Temple's bound for H₇⁶⁺ as a piece of the face-centred cubic lattice

Nuclei 1–7, each of charge 1, are fixed at (0,2,1), (1,2,0), (2,0,1), (2,1,0), (2,2,1), (2,3,2) and (3,2,2), in units of 4/√2. An electron in ℝ³, at distances r₁, …, r₇ from them, has H = −½Δ − 1/r₁ − … − 1/r₇ in atomic units. We enclose its ground energy E from a trial function's mean ⟨H⟩ and variance σ².

Bounds are rounded outwards (lower ones down, upper ones up), and gaps come from the printed numbers. Each basis's ⟨H⟩ and Eckart's numerator are rounded up, and ρ and Eckart's denominator down.

The point group Cs makes the sites within {1,3}, {2,4} and {6,7} equivalent. The distances, which the sums use unrounded, are
site | to 1 | to 2 | to 3 | to 4 | to 5 | to 6 | to 7 | others' charge/distance, summed | ⟨H⟩ in its 1s orbital
1 | 0 | 4 | 8 | 6.93 | 5.66 | 6.93 | 8.94 | 0.952 | −1.45
2 | 4 | 0 | 6.93 | 4 | 4 | 6.93 | 8 | 1.16 | −1.66
5 | 5.66 | 4 | 5.66 | 4 | 0 | 4 | 4 | 1.35 | −1.85
6 | 6.93 | 6.93 | 8.94 | 8 | 4 | 0 | 4 | 1.03 | −1.52

The ground state has no node, so the group leaves it unchanged, and all trial functions below are invariant too. If ρ is at most the next level of that symmetry, then ⟨(H−E)(H−ρ)⟩ ≥ 0, so E ≥ ⟨H⟩ − σ²/(ρ − ⟨H⟩) once ⟨H⟩ < ρ. Birman–Schwinger with N Sturmian shells on each of the 7 sites and a bounded tail certifies these floors under the first three such levels:
N | lowest | second | third | time
2 | −4.51 | −4.51 | −4.50 | 60 ms
4 | −2.45 | −2.44 | −2.43 | 90 ms
6 | −1.99 | −1.90 | −1.85 | 0.3 s
8 | −1.91 | −1.77 | −1.66 | 1.3 s
10 | −1.892 | −1.733 | −1.610 | 5.5 s
So take ρ = −1.74.

As a first trial function u, add up
2e^(−0.8rᵢ²) for i = 2,4;
3e^(−0.1r₅²) + 10e^(−0.8r₅²);
e^(−0.8rᵢ²) for i = 6,7.
With T = −½Δ and V = T − H, normalized u has ⟨T⟩ = 0.4194, ⟨V⟩ = 2.2450, ‖Tu‖² = 0.607, 2⟨Tu,Vu⟩ = 2.697 and ⟨V²⟩ = 5.753. So ⟨H⟩ is in [−1.8257, −1.8256] and σ² = ‖Hu‖² − ⟨H⟩² ≈ 0.607 − 2.697 + 5.753 − 3.333, from unrounded integrals, is at most 0.331, which gives E ≥ −1.8257 − 0.331/0.0856 ≥ −5.70.

Now give each site Gaussians with exponents 0.02×2.5ʲ, j = 0–31 for s, 1–10 for p, 1–6 for d and 2–4 for f, and keep their combinations of that symmetry; the interval integrals take 27 s. Temple uses the Ritz vector, and Lehmann's bound is Temple's maximized over the basis, which grows in j or in angular momentum, whichever gives the smaller σ². The split is the percentage of σ² within 0.12 of a site, from 0.12 to 1.2, and beyond 1.2 (uncertified).
basis | size | ⟨H⟩ | σ² ≤ | split | Temple | Lehmann | its gap/(−E)
s, j≤3 | 16 | −1.815 | 0.246 | 35/53/12 | −5.10 | −4.80 | 159%
s, j≤6 | 28 | −1.865 | 0.195 | 82/14/4 | −3.43 | −3.12 | 67%
s, j≤10 | 44 | −1.866 | 0.0461 | 82/4/14 | −2.24 | −2.21 | 18%
s, j≤15 | 64 | −1.8668 | 0.0120 | 34/12/54 | −1.962 | −1.951 | 4.5%
sp, j≤15 | 174 | −1.8746 | 0.00623 | 62/7/31 | −1.921 | −1.918 | 2.3%
sp, j≤20 | 194 | −1.8746 | 0.00292 | 18/15/67 | −1.897 | −1.892 | 0.93%
spd, j≤20 | 302 | −1.87590 | 0.000500 | 80/4/16 | −1.8796 | −1.8793 | 0.18%
spd, j≤25 | 322 | −1.875900 | 0.000147 | 33/13/54 | −1.87699 | −1.87676 | 0.046%
spdf, j≤25 | 397 | −1.875924 | 7.07×10⁻⁵ | 62/11/27 | −1.87645 | −1.87635 | 0.023%
spdf, j≤31 | 421 | −1.875924 | 3.50×10⁻⁵ | 23/23/54 | −1.87619 | −1.87608 | 0.0083%
In the last row Temple's bound is 3.50×10⁻⁵/0.136 ≈ 0.00026 under ⟨H⟩, and beats the Sturmian floor −1.892.

Raising the top exponent from 4.9 to 191 divides σ² by 4.2 and lifts Temple's bound by 1.2, while the unrounded ⟨H⟩ moves by 0.002. A missing cusp costs variance in proportion to (charge × ψ)² at the site. The best ψ has |ψ| = 0.016 at {1,3}, |ψ| = 0.12 at {2,4}, |ψ| = 0.51 at {5} and |ψ| = 0.048 at {6,7}, which, counting every site, predicts shares of <1%, 10%, 88% and 2%; within 0.12 of the sites, the row s, j≤6 has <1%, 8%, 90% and 2%.

Leaving out some of the 421 functions moves the two unrounded bounds as follows:
left out | ⟨H⟩ rises by | Lehmann falls by
j>10 | 7.3×10⁻⁶ | 0.24
exponents up to 0.05 | 1.2×10⁻⁶ | 2.3×10⁻⁵
p | 0.0013 | 0.012
d | 0.0010 | 0.011
f | 2.4×10⁻⁵ | 0.00041
those on {1,3} | 0.00016 | 0.00096
those on {2,4} | 0.0074 | 0.0087
those on {5} | 0.071 | 0.38
those on {6,7} | 0.0014 | 0.0046

The second level's floor from N = 6, −1.90, is under E itself and can't serve as ρ. With ρ = −1.77 from N = 8, Temple's last gap would be 0.00033 in place of 0.00026. Lehmann's method with two levels under ρ = −1.61 gives E ≥ −1.87601. Its floor for the second level of this symmetry, with the second Ritz value, puts that level in [−1.70631, −1.70611], which is [0.16961, 0.16990] above E. By Eckart's inequality, at most (⟨H⟩ − E)/(ρ − E) ≤ 8.6×10⁻⁵/0.136 ≤ 0.00064 of the last Ritz vector's squared norm lies outside the true state. Altogether −1.87601 ≤ E ≤ −1.875924.